Quantum free energy of scalar vibrations on a two-dimensional net with coordination 2, 3 and 5 at T = 1/2

The infinite net has sites A, B and C in each cell (r₁,r₂). The bonds are A–B, A–C(−1,−1), A–C(−1,1), B–C, C–C(0,1) and their translates, where a bare letter means cell 0. Each site has one displacement u, with mass 1 on A, B and 4 on C and a pinning energy (1/2)u². Bonds have energy ½κ(u − u′)², with κ = 1 on every bond. With ħ and Boltzmann's constant 1, bound W, the excess of the quantum over the classical free energy per mode.

Bounds are rounded outwards (lower ones down, upper ones up), and the gaps between them come from the printed numbers. The factor by which the site weights grow is rounded up to a multiple of 1/2.

W is the mean of g = T ln(sinh y/y), y = √x, over the eigenvalues x = ω² of D, the matrix of force constants with each row divided by the mass of its site. As a sum of T ln(1 + x/ν²) over Matsubara frequencies ν, g(x) has derivatives of alternating sign. The absolute entries of D map the site weights (3, 2, 1) to (16, 10, 4), at most 11/2 times as much, so x ≤ 11/2, and pinning gives x ≥ 1/4.

Site A has two springs to mass 4 and one spring to mass 1, so Dᵢᵢ = 4 and (D²)ᵢᵢ = 4² + 2×1/4 + 1 = 35/2.
Site B has one spring to mass 4 and one spring to mass 1, so Dᵢᵢ = 3 and (D²)ᵢᵢ = 3² + 1/4 + 1 = 41/4.
Site C has two springs to mass 4 and three springs to mass 1, so Dᵢᵢ = 3/2 and (D²)ᵢᵢ = (3/2)² + 2×1/16 + 3×1/4 = 25/8.

For k = 0, 1, …, the moments mₖ = ⟨xᵏ⟩ begin 1, 17/6, 247/24, 2041/48, 24017/128, 658421/768, 12265067/3072, 115465069/6144. The means of (11/2 − x)xᵏ begin 8/3, 127/24, 169/12, 17753/384, 33535/192, 740065/1024. Those of (x − 1/4)xᵏ begin 31/12, 115/12, 3835/96, 67969/384, 1244791/1536, 1934441/512, and with both factors 37/8, 1225/96, 5467/128, 83509/512.

A Gauss, Radau or Lobatto rule replaces the spectrum by a few weighted nodes with the same moments up to order K, fixing none, one or both ends of x's range as nodes. The others are the roots of a polynomial that is orthogonal under the weight which vanishes at those ends. The rule integrates a Hermite interpolant of g, whose remainder has one sign, so rules with a node at 1/4 give lower bounds and the others upper bounds.
K = 1: Lobatto gives (32/63) g(1/4) + (31/63) g(11/2) ≈ 0.010 + 0.194, so W ≥ 0.204.
   Gauss gives g(17/6), so W ≤ 0.218.
K = 2: Radau gives (326/1287) g(1/4) + (961/1287) g(115/31) ≈ 0.00523 + 0.20757, so W ≥ 0.21280.
   Radau gives (512/675) g(127/64) + (163/675) g(11/2) ≈ 0.11805 + 0.09544, so W ≤ 0.21349.
K = 3: Lobatto gives 0.15682 g(1/4) + 0.672515 g(1225/444) + 0.1706643 g(11/2) ≈ 0.0032403 + 0.1424716 + 0.0674518, so W ≥ 0.213163.
   Gauss, from the roots of 1304x² − 7696x + 8385, gives 0.5389564 g(1.441710) + 0.4610436 g(4.460130) ≈ 0.061897 + 0.151318, so W ≤ 0.213215.
K = 4: Radau, from the roots of 104680x² − 685878x + 925645, gives 0.07842 g(1/4) + 0.53550 g(1.9013) + 0.38608 g(4.6508) ≈ 0.001620 + 0.080037 + 0.131542, so W ≥ 0.213199.
   Radau, from the roots of 88048x² − 449376x + 426727, gives 0.45289 g(1.2613) + 0.450679 g(3.84245) + 0.096435 g(11/2) ≈ 0.045748 + 0.129341 + 0.038114, so W ≤ 0.213203.

Gaps are relative to the last row's midpoint, W ≈ 0.213.
K | W ≥ | W ≤ | gap/W
5 | 0.21320041 | 0.21320069 | 0.00013%
6 | 0.213200648 | 0.213200660 | 5.6×10⁻⁶%
These rules and 20 exact moments took 0.05 s. The Wigner–Kirkwood series begins 17/72 − 247/8640 + 2041/272160 − 3431/1382400 ≈ 0.2125. Over a range of T, K = 6 gives:
T | W ≥ | W ≤
2 | 0.058588 | 0.058589
1 | 0.114698 | 0.114699
1/2 | 0.213200 | 0.213201
1/4 | 0.351602 | 0.351607
1/8 | 0.493865 | 0.493943

Doubling the mass of every C changes the moments to 1, 31/12, 907/96, 15035/384, 1054307/6144, …, and K = 6 then gives 0.194267979 ≤ W′ ≤ 0.194267986. The reduced isotopic partition-function ratio r per C has ln r = 3(W − W′)/T, so 0.11359597 ≤ ln r ≤ 0.11359609, where Bigeleisen and Mayer's first-order formula gives 0.125.